The transverse-field Ising model on a strip of 11 edge-sharing triangles, at Γ = 1

With Pauli matrices on 13 sites, H = C − Γ Σ Xᵢ and C = Σ J ZᵢZⱼ over 23 bonds:
J = 2 on 2–4, 3–4, 5–7, 7–9, 10–11, 10–12
J = 1 on 1–2, 1–3, 2–3, 6–8, 11–12, 11–13, 12–13
J = −1 on 3–5, 4–5, 4–6, 5–6, 6–7, 7–8, 8–9, 8–10, 9–10, 9–11
Bound the lowest energy E₀.

Bounds are rounded outwards (lower ones down, upper ones up), and the values g(b) are rounded down before they are summed. Errors come from the printed bounds.

C is least, −17, in 4 configurations, such as {1,4,6,7,11,12} down, which frustrates 2–3, 4–5, 5–6, 7–8, 9–11, 11–12. So −17 − 13×1 = −30 ≤ E₀ ≤ −17. Give each site half of its bonds' energy, of size at most ½Σ|J|. Xᵢ anticommutes with that, so E₀ ≥ −2×√(1² + 1²) − 4×√(1² + 2²) − 4×√(1² + 2.5²) − 3×√(1² + 3²) ≥ −32.030. That ignores frustration. Sharing out only 0.3C, and bounding the rest by C's minimum, E₀ ≥ −0.7×17 − 2×√(1² + 0.3²) − 4×√(1² + 0.6²) − 4×√(1² + 0.75²) − 3×√(1² + 0.9²) ≥ −27.689.

No off-diagonal element is positive, so E₀ ≥ min Hψ/ψ over configurations, for any ψ > 0 (Barta). Take ψ = r^(C/2) with r = 0.728. If flipping site i raises C by 2bᵢ, then Hψ/ψ = Σ g(bᵢ) with g(b) = −b/2 − 0.728ᵇ, which is at least −3.149 at b = 6, −2.705 at 5, −2.281 at 4, −1.886 at 3, −1.53 at 2, −1.228 at 1, −1 at 0, −0.874 at −1, −0.887 at −2, −1.092 at −3, −1.561 at −4, −2.391 at −5, −3.718 at −6. The worst configuration at 8 of the 22 values of C:
C | configurations | down spins of the worst | Hψ/ψ
−17 | 4 | {1,4,6,7,11,12} | g(6) + 2g(4) + 2g(3) + 6g(2) + 2g(1) ≥ −23.119
−15 | 24 | {1,4,5,6,11,12} | 2g(6) + g(4) + g(3) + 5g(2) + 2g(1) + g(0) + g(−1) ≥ −22.445
−13 | 88 | {2,3,5,8,9,10} | g(6) + 2g(4) + 2g(3) + 4g(2) + g(1) + g(0) + g(−1) + g(−2) ≥ −21.592
−3 | 1010 | {2,3,5,7,9,11,12} | 2g(4) + 2g(3) + 4g(2) + 2g(−2) + 2g(−3) + g(−6) ≥ −22.13
−1 | 1056 | {2,3,5,8,9} | 2g(4) + g(3) + 3g(2) + 2g(1) + g(0) + g(−2) + g(−4) + g(−5) + g(−6) ≥ −23.051
5 | 614 | {1,4,5,6,7,9} | g(6) + g(4) + 2g(2) + g(1) + g(0) + g(−1) + g(−2) + 3g(−4) + 2g(−5) ≥ −21.944
11 | 220 | {2,3,5,7,9} | g(4) + g(3) + 2g(2) + 3g(−2) + g(−3) + 2g(−4) + 2g(−5) + g(−6) ≥ −22.602
25 | 2 | {5,7,9} | 4g(−2) + 4g(−4) + 4g(−5) + g(−6) ≥ −23.074
The other 14 values of C give at least −23.032, so Barta's bound is E₀ ≥ −23.119.

The eigenvector certifies −20.46610 ≤ E₀ ≤ −20.46609. It has mean X ≈ 0.54, and weight ≈ 0.30 on the 4 minima of C. Optimized Barta and Rayleigh bounds, with sizes counted after symmetry, and errors from that upper end relative to the 3.46609 that it gains below −17:
  log ψ ∝ C (1 parameter): −23.116 (76%) and −19.843 (18%)
  a weight per bond (12 parameters, 0.2 s): −21.661 (34%) and −20.084 (11%)
  + ZᵢZⱼ at distance 2 (22 parameters, 0.5 s): −21.060 (17%) and −20.341 (3.6%)
  + all ZᵢZⱼ (42 parameters, 0.8 s): −20.860 (11%) and −20.421 (1.3%)
  + any function of each bᵢ (57 parameters, 2 s): −20.674 (6.0%) and −20.438 (0.81%)
Minimizing ⟨H⟩ subject only to ⟨O†O⟩ ≥ 0 needs no enumeration. It gives −21.589 (32%; 133 moments) with O spanned by 1 and single Paulis, −21.392 (27%; 355 moments, 0.1 s) with bond ZZ too and −20.544 (2.2%; 2784 moments, 7 s) with all bond strings.

The two simple lower bounds at other fields, each retuned, with wC shared out among the sites and the rest bounded by C's minimum:
Γ | w | anticommutation ≥ | r | Barta ≥ | E₀ ≤
0.25 | 0.1 | −19.71 | 0.56 | −17.90 | −17.20
3 | 0.9 | −49.07 | 0.8657 | −44.21 | −41.91
10 | 1 | −133.45 | 0.9529 | −131.84 | −130.96